39 electrons in a two-dimensional parabolic dot

N = 39 electrons have H = Σ½(pᵢ² + rᵢ²) + ΣV(rᵢⱼ) on ℝ², in oscillator units, with V = 0.25/r for each of 741 pair distances r. The ratio of the oscillator length to the effective Bohr radius is thus 0.25. E is the ground-state energy.

Bounds are rounded outwards (lower ones down, upper ones up), and the constants in the tangent and Onsager bounds in the safe direction. Gaps come from the printed numbers.

Filling shells gives 2 × 1 + 4 × 2 + 6 × 3 + 8 × 4 + 10 × 5 + 9 × 6 = 164 for V = 0, of which 163 is internal. Keeping fractions x of the internal kinetic energy and y of the trap leaves 163√(xy).

Tangent: convexity in r² gives 1/r ≥ 3/(2 × 3.2) − r²/(2 × 3.2³). Over 741 pairs that uses 39 × 0.25/3.2³ ≤ 0.297547 of the trap, so E ≥ 1 + 163√0.702453 + 277.875/3.2, at least 224.45.

Pairs: give them 0.02 of the kinetic energy and 0.3 of the trap, as 0.04p²/39 + 0.3r²/78 + 0.25/r each. Its levels are certified to be at least 0.1209 if even and 0.1210 if odd, and the Young diagram [2¹⁹,1] allows the most even pairs, (741 − 342)/2 = 199.5. So E ≥ 1 + 163√(0.98 × 0.7) + 199.5 × 0.1209 + 541.5 × 0.1210 ≥ 225.64. Giving them everything, as Hall and Post do, yields 169.95.

Onsager: centre a countercharge 39 on the centre of mass, ρ = 0, with surface density ∝ √(4² − ρ²). In the plane its potential is at least 29.25π(1 − ρ²/32)/4, and its self-energy is 456.3π/4. Spreading each electron on a sphere of radius 4/√117 costs at most √117/4. As field energy is positive, ΣV + 0.35896 × ½Σρᵢ² ≥ 0.25 × (537.565 − 105.463) up to rounding, so E ≥ 1 + 163√0.64104 + 108.025, at least 239.53.

From above, average the C(12, 9) determinants of least quanta at internal frequency Ω. By relative quanta q, with 1/r in units of √(πΩ/2):
q | pairs | ⟨1/r⟩ | product
0 | 11337/256 | 1 | 44.285
1 | 495549/2816 | 1/2 | 87.988
2 | 88371/1408 | 1/2 | 31.382
3 | 122877/704 | 3/8 | 65.453
4 | 70635/1408 | 3/8 | 18.813
5 | 167391/1408 | 5/16 | 37.152
6 | 20517/704 | 5/16 | 9.107
7 | 40509/704 | 35/128 | 15.734
8 | 31311/2816 | 35/128 | 3.040
9 | 42525/2816 | 63/256 | 3.716
10 | 189/128 | 63/256 | 0.363
The sum is 317.033, so the energy is 1 + 81.5(Ω + 1/Ω) + 99.335√Ω, and Ω = 0.77 gives E ≤ 256.77.

Relative to the shift 256.77 − 164, the gaps are 35% for the tangent, 34% for pairs and 19% for Onsager, so 239.53 ≤ E ≤ 256.77.

For other N:
N | free | tangent point | tangent bound | radius | Onsager | Ω | upper
19 | 56 | 2.65 | 72.66 | 3.45 | 74.49 | 0.81 | 81.30
38 | 158 | 3.2 | 215.68 | 4 | 229.83 | 0.77 | 246.51
40 | 170 | 3.2 | 233.27 | 4.05 | 249.33 | 0.77 | 267.13
78 | 462 | 3.85 | 667.53 | 4.75 | 739.32 | 0.73 | 780.70